A particle in a polyiamond of eight triangles

▲A ▼B ▲C ·· ··
▼D ▲E ▼F ▲G ▼H

These equilateral triangles of side 1 are joined along their common edges. Bound the lowest eigenvalue λ₁ of the continuum −∇² with hard walls. How much must be known about the higher levels?

Bounds are rounded outwards (lower ones down, upper ones up), and the tabulated levels μ are rounded down and Ritz values up. Gaps come from the printed bounds.

The area is 2√3, so Faber–Krahn gives λ₁ ≥ 5.244. Along the three lattice directions, chord lengths ℓ are at most (3, 2, 2) in D, E and F; (2, 2, 2) in A, B and C; (3, 2, 1) in G. Each chord costs at least π²/ℓ², |∇ψ|² is 2/3 of the three squared derivatives' sum, and no triangle, listed or not, has a smaller Σ1/ℓ² than the first, so λ₁ ≥ (2π²/3)(1/9 + 1/4 + 1/4) ≥ 4.020.

Crouzeix–Raviart functions are linear on each triangle and match only at edge midpoints. Their lowest level μ obeys μu = 16u − 4s, where s sums u over the other edges of an edge's two triangles. By Collatz–Wielandt, the largest s/u for any positive u on the 8 inner edges bounds μ from below:

edge | u | s | s/u ≤
AB | 15 | 15 + 22 = 37 | 2.467
AD | 15 | 15 + 22 = 37 | 2.467
BC | 22 | 15 + 39 = 54 | 2.455
CF | 39 | 22 + 39 + 37 = 98 | 2.513
DE | 22 | 15 + 39 = 54 | 2.455
EF | 39 | 39 + 22 + 37 = 98 | 2.513
FG | 37 | 39 + 39 + 15 = 93 | 2.514
GH | 15 | 37 | 2.467

So μ ≥ 16 − 4×93/37 = 220/37, from FG. Liu's bound 1/λ₁ ≤ 1/μ + (0.1893h)² allows for what such functions miss on triangles of side h. With h = 1 it gives λ₁ ≥ 4.901. From above, take a continuous piecewise linear ψ with these values on the lattice with h = 1/2, where dots lie on the wall:

     ·   ·   ·
   ·  10  11   ·
 ·  10  18  13   ·   ·   ·
   ·  11  13   7   2   ·
     ·   ·   ·   ·   ·

With Σψ² = 1157 and Σψψ′ = 2195 over neighbouring pairs, λ₁ ≤ 32(3471 − 2195)/(3471 + 2195) ≤ 7.207. On finer meshes, the same two methods give:

h | edges | μ | lower | upper | gap/upper | time
1/2 | 40 | 6.304 | 5.967 | 7.202 | 17% | 5 ms
1/4 | 176 | 6.4572 | 6.365 | 6.715 | 5.2% | 9 ms
1/8 | 736 | 6.5077 | 6.484 | 6.580 | 1.5% | 20 ms
1/16 | 3008 | 6.523 | 6.517 | 6.544 | 0.41% | 90 ms (also bounding λ₂ to λ₅)

The finest mesh also proves λ₂ ≥ ρ = 13.6. For a normalized trial state u of energy Λ < ρ and a field σ with div σ = −Λu, let η² = ∫|σ − ∇u|². Lehmann–Goerisch gives 1/λ₁ ≤ 1/Λ + ρη²/(Λ²(ρ − Λ)).

degree | triangles | η² | lower | upper Λ | gap/upper | time
2 | 32 | 0.040 | 6.489 | 6.566 | 1.2% | 6 ms
4 | 32 | 0.00264 | 6.5262 | 6.53131 | 0.078% | 10 ms
2 | 68, graded | 0.015 | 6.515 | 6.5446 | 0.45% | 7 ms
4 | 104, graded | 2.1×10⁻⁵ | 6.529541 | 6.529582 | 0.00063% | 10 ms

Keep degree 4 without grading, whose lowest Ritz values are 6.5314, 13.76, 18.02 and 20.86. With n states, ρ must bound level n + 1 and exceed the n-th of these.

n | source of ρ | ρ | λ₁ ≥ | gap/6.5314
1 | two equal discs (Krahn–Szegő) | 10.4 | 6.5242 | 0.11%
1 | h = 1/2 | 11.1 | 6.5249 | 0.10%
1 | h = 1/4 | 12.9 | 6.5259 | 0.084%
1 | h = 1/16 | 13.6 | 6.5262 | 0.080%
2 | h = 1/16 | 17.9 | 6.5271 | 0.066%
4 | h = 1/16 | 29.1 | 6.5278 | 0.055%